Bounding H² instead of H: the transverse-field Ising model on a triangle

Each site has a spin ½ with Pauli matrices X, Y, Z, and a string is a product of these. Enclose the lowest eigenvalue E₀ of
  (a) H = −3Z₁Z₂ − 3Z₁Z₃ − 3Z₂Z₃ − 4X₁ − 4X₂ − 4X₃
  (b) H = Z₁Z₂ + Z₁Z₃ + Z₂Z₃ − 3X₁ − 3X₂ − 3X₃

Bounds are rounded outwards (lower ones down, upper ones up). Percentages come from the rounded numbers as printed.

(a) A sum Σ aP of mutually anticommuting strings squares to Σ a², so it is at least −√(Σ a²). Splitting the terms into such groups,
  −4X₁ − 3Z₁Z₂ ≥ −√(16 + 9) = −5
  −4X₂ − 3Z₂Z₃ ≥ −√(16 + 9) = −5
  −4X₃ − 3Z₁Z₃ ≥ −√(16 + 9) = −5
and E₀ ≥ −15.

In H², only commuting pairs leave cross terms:
  2(−3Z₁Z₂)(−3Z₁Z₃) = 18Z₂Z₃
  2(−3Z₁Z₂)(−3Z₂Z₃) = 18Z₁Z₃
  2(−3Z₁Z₂)(−4X₃) = 24Z₁Z₂X₃
  2(−3Z₁Z₃)(−3Z₂Z₃) = 18Z₁Z₂
  2(−3Z₁Z₃)(−4X₂) = 24Z₁X₂Z₃
  2(−3Z₂Z₃)(−4X₁) = 24X₁Z₂Z₃
  2(−4X₁)(−4X₂) = 32X₁X₂
  2(−4X₁)(−4X₃) = 32X₁X₃
  2(−4X₂)(−4X₃) = 32X₂X₃
So H² = 75 + 18Z₂Z₃ + 18Z₁Z₃ + 24Z₁Z₂X₃ + 18Z₁Z₂ + 24Z₁X₂Z₃ + 24X₁Z₂Z₃ + 32X₁X₂ + 32X₁X₃ + 32X₂X₃.

Grouping again,
  32X₁X₂ + 18Z₁Z₃ + 24X₁Z₂Z₃ ≤ √(1024 + 324 + 576) = 2√481
  18Z₁Z₂ + 32X₂X₃ + 24Z₁X₂Z₃ ≤ √(324 + 1024 + 576) = 2√481
  32X₁X₃ + 24Z₁Z₂X₃ + 18Z₂Z₃ ≤ √(1024 + 576 + 324) = 2√481
Thus H² ≤ 75 + 6√481 and E₀ ≥ −14.3733.

For an upper bound, take the state (unnormalized, with Z = 1 on ↑):
  7|↑↑↑⟩ + 3|↑↑↓⟩ + 3|↑↓↑⟩ + 3|↑↓↓⟩ + 3|↓↑↑⟩ + 3|↓↑↓⟩ + 3|↓↓↑⟩ + 7|↓↓↓⟩ on sites 1, 2 and 3, with ⟨X₁⟩ = ⟨X₂⟩ = ⟨X₃⟩ = 15/19, ⟨Z₁Z₂⟩ = ⟨Z₁Z₃⟩ = ⟨Z₂Z₃⟩ = 10/19
This gives ⟨H⟩ = −3·(10/19) − 3·(10/19) − 3·(10/19) − 4·(15/19) − 4·(15/19) − 4·(15/19) = −270/19 ≤ −14.2105.

Hence −14.3733 ≤ E₀ ≤ −14.2105, a gap of 1.1% of the trial energy's depth below the spectrum's mean (at 0). Numerically (uncertified) E₀ ≈ −14.2111, so the lower bound has over 99% of the slack.

(b) Grouping the terms,
  −3X₁ + Z₁Z₂ ≥ −√(9 + 1) = −√10
  −3X₂ + Z₂Z₃ ≥ −√(9 + 1) = −√10
  −3X₃ + Z₁Z₃ ≥ −√(9 + 1) = −√10
and E₀ ≥ −3√10 ≥ −9.4869.

The cross terms are
  2(Z₁Z₂)(Z₁Z₃) = 2Z₂Z₃
  2(Z₁Z₂)(Z₂Z₃) = 2Z₁Z₃
  2(Z₁Z₂)(−3X₃) = −6Z₁Z₂X₃
  2(Z₁Z₃)(Z₂Z₃) = 2Z₁Z₂
  2(Z₁Z₃)(−3X₂) = −6Z₁X₂Z₃
  2(Z₂Z₃)(−3X₁) = −6X₁Z₂Z₃
  2(−3X₁)(−3X₂) = 18X₁X₂
  2(−3X₁)(−3X₃) = 18X₁X₃
  2(−3X₂)(−3X₃) = 18X₂X₃
So H² = 30 + 2Z₂Z₃ + 2Z₁Z₃ − 6Z₁Z₂X₃ + 2Z₁Z₂ − 6Z₁X₂Z₃ − 6X₁Z₂Z₃ + 18X₁X₂ + 18X₁X₃ + 18X₂X₃. Shifting H cancels Z₂Z₃, Z₁Z₃ and Z₁Z₂: (H − 1)² = 31 − 6Z₁Z₂X₃ − 6Z₁X₂Z₃ − 6X₁Z₂Z₃ + 18X₁X₂ + 18X₁X₃ + 6X₁ + 18X₂X₃ + 6X₂ + 6X₃.

Grouping again,
  18X₁X₂ − 6Z₁X₂Z₃ ≤ √(324 + 36) = 6√10
  18X₁X₃ − 6X₁Z₂Z₃ ≤ √(324 + 36) = 6√10
  18X₂X₃ − 6Z₁Z₂X₃ ≤ √(324 + 36) = 6√10
  6X₁ + 6X₂ + 6X₃ ≤ 18 (term by term)
Thus (H − 1)² ≤ 49 + 18√10 and E₀ ≥ −9.2918.

For an upper bound, take the state:
  3|↑↑↑⟩ + 4|↑↑↓⟩ + 4|↑↓↑⟩ + 4|↑↓↓⟩ + 4|↓↑↑⟩ + 4|↓↑↓⟩ + 4|↓↓↑⟩ + 3|↓↓↓⟩ on sites 1, 2 and 3, with ⟨X₁⟩ = ⟨X₂⟩ = ⟨X₃⟩ = 56/57, ⟨Z₁Z₂⟩ = ⟨Z₁Z₃⟩ = ⟨Z₂Z₃⟩ = −7/57
This gives ⟨H⟩ = −7/57 − 7/57 − 7/57 − 3·(56/57) − 3·(56/57) − 3·(56/57) = −175/19 ≤ −9.2105.

Hence −9.2918 ≤ E₀ ≤ −9.2105, a gap of 0.88% of the trial energy's depth below the spectrum's mean (at 0). Numerically E₀ ≈ −9.2111, so the lower bound has over 99% of the slack.